One electron on the bare nuclei of C₂H₆ClP (SMILES PCCCl)

The 10 nuclei of C₂H₆ClP are fixed by this idealized Z-matrix, in bohr and degrees:
P1
C2 P1 3.5
C3 C2 2.9 P1 112
Cl4 C3 3.35 C2 110 P1 180
H5 P1 2.65 C2 98 C3 50
H6 P1 2.65 C2 98 C3 −50
H7 C2 2.05 P1 108 H5 170
H8 C2 2.05 P1 108 H5 −75
H9 C3 2.05 C2 112 P1 −60
H10 C3 2.05 C2 112 P1 60
One nonrelativistic electron in ℝ³ has H = −½Δ − Σ Zᵢ/rᵢ in atomic units. We enclose the deepest levels of this ion, C₂H₆ClP⁴⁹⁺.

Bounds are rounded outwards (lower ones down, upper ones up). Percentages come from the printed numbers.

Near a nucleus Z, the other 9 attract by Φ + U₁ + U₂ + …, where the multipole Uₗ has the angular mean square (Mₗrˡ)²/(2l+1), so M₁ is the field. Its 1s level should be near e = −Z²/2 − Φ. Distances are shown rounded, but all sums use them unrounded.
P1: Φ = 6/3.5 + 6/5.32 + 17/8.34 + 2×1/2.65 + 2×1/4.57 + 2×1/5.72 ≈ 6.423, so e ≈ −118.923. The fields, 0.49 from C2, 0.24 from Cl4, 0.21 from C3, 0.14 from H5 and 5 more, combine to M₁ = 1.07; M₂ = 0.160 and M₃ = 0.061.
Cl4: Φ = 15/8.34 + 6/5.13 + 6/3.35 + 2×1/8.59 + 1/5.47 + 1/5.53 + 2×1/4.43 ≈ 5.808, so e ≈ −150.308. The fields, 0.53 from C3, 0.23 from C2, 0.22 from P1, 0.051 from H9 and 5 more, combine to M₁ = 1.11; M₂ = 0.234 and M₃ = 0.055.

Cutting space into disjoint balls and their exterior, with Neumann conditions, lowers every level. For a nucleus alone in a ball of radius d, the slopes of hydrogen's regular s and p solutions at Zd give floors, in units of Z²: Cl (d = 0.9) has its first two levels above −0.501×289 and −0.126×289; P (d = 1) has its first two levels above −0.501×225 and −0.126×225; C (d = 0.7) has no level under −0.522×36; H (d = 0.6) has no level under −2.557. In Cl4's ball the others attract by at most Σ Z/(distance − 0.9) ≈ 15/7.44 + 6/4.23 + 6/2.45 + 2×1/7.69 + 1/4.57 + 1/4.63 + 2×1/3.53, which rounds up to 7.2. The exterior's potential is harmonic, so it is lowest on some ball's surface. For each ball, here are that attraction, the floors under its first two levels, and the floor under the potential on its surface.
ball | others | first | second | surface
P1 | 8.4 | −121.2 | −36.8 | −23.4
C2 | 14.5 | −33.3 | – | −23.1
C3 | 14.9 | −33.7 | – | −23.5
Cl4 | 7.2 | −152.0 | −43.7 | −26.1
H9 (the worst H) | 14.5 | −17.1 | – | −16.2
So at most 2 levels lie under ρ = −43.7, set by Cl4's second level, and the ground energy is at least −152, against −1250 for the united atom. The balls tried give no ρ a full hartree above the 1s levels of C, so those aren't enclosed.

With that count, Temple's lower bound lies about σ²/(−43.7 − e) under the energy of a trial function with variance σ². A plain 1s has σ² ≈ M₁²/Z² + 9M₂²/2Z⁴ + 45M₃²/Z⁶. The factor 1 + Σ Uₗ(1/(lZ²) + r/((l+1)Z)), over l ≤ L, cancels those multipoles and gains about 9M₁²/4Z⁴ + 15M₂²/2Z⁶ + 525M₃²/8Z⁸.
P1: σ² ≈ 1.07²/225 + 0.160²/11250 + 0.061²/253125 ≈ 0.0051, and with every remainder bounded it is at most 0.0051, costing 0.0051/75.2 = 6.8×10⁻⁵. Polarizing gains 5.1×10⁻⁵ + 1.7×10⁻⁸ + 9.5×10⁻¹¹, and leaves σ² ≤ 2.6×10⁻⁶, 3.5×10⁻⁸, 1.9×10⁻⁸ for L = 1, 2, 3.
Cl4: σ² ≈ 1.11²/289 + 0.234²/18560 + 0.055²/536390 ≈ 0.0043, and with every remainder bounded it is at most 0.0043, costing 0.0043/107 = 4.0×10⁻⁵. Polarizing gains 3.3×10⁻⁵ + 1.7×10⁻⁸ + 2.8×10⁻¹¹, and leaves σ² ≤ 3.2×10⁻⁶, 1.5×10⁻⁸, 8.1×10⁻⁹ for L = 1, 2, 3.

Lehmann's method treats the 2 functions together: if (H−λ)(H−ρ) is negative on the span of m of them, m levels lie between λ and ρ. Terms between sites are bounded by Cauchy–Schwarz. This and Ritz's upper bounds take 0.2 s of interval arithmetic. The table has each level's enclosure without polarization, its widths before rounding as L grows, and the best enclosure.
level | near | L=0 | widths at L=1, 2, 3 | best | width/Φ
1 | Cl4 | [−150.307681, −150.307640] | 3×10⁻⁸, 1×10⁻¹⁰, 8×10⁻¹¹ | [−150.307673952, −150.307673951] | 2×10⁻⁸%
2 | P1 | [−118.922839, −118.922771] | 3×10⁻⁸, 4×10⁻¹⁰, 2×10⁻¹⁰ | [−118.922821834, −118.922821833] | 2×10⁻⁸%

To more digits P1's e is in [−118.9227714, −118.9227713], so level 2 lies between 5.04×10⁻⁵ and 5.06×10⁻⁵ below it. The balls' −152 was 1.1% too low.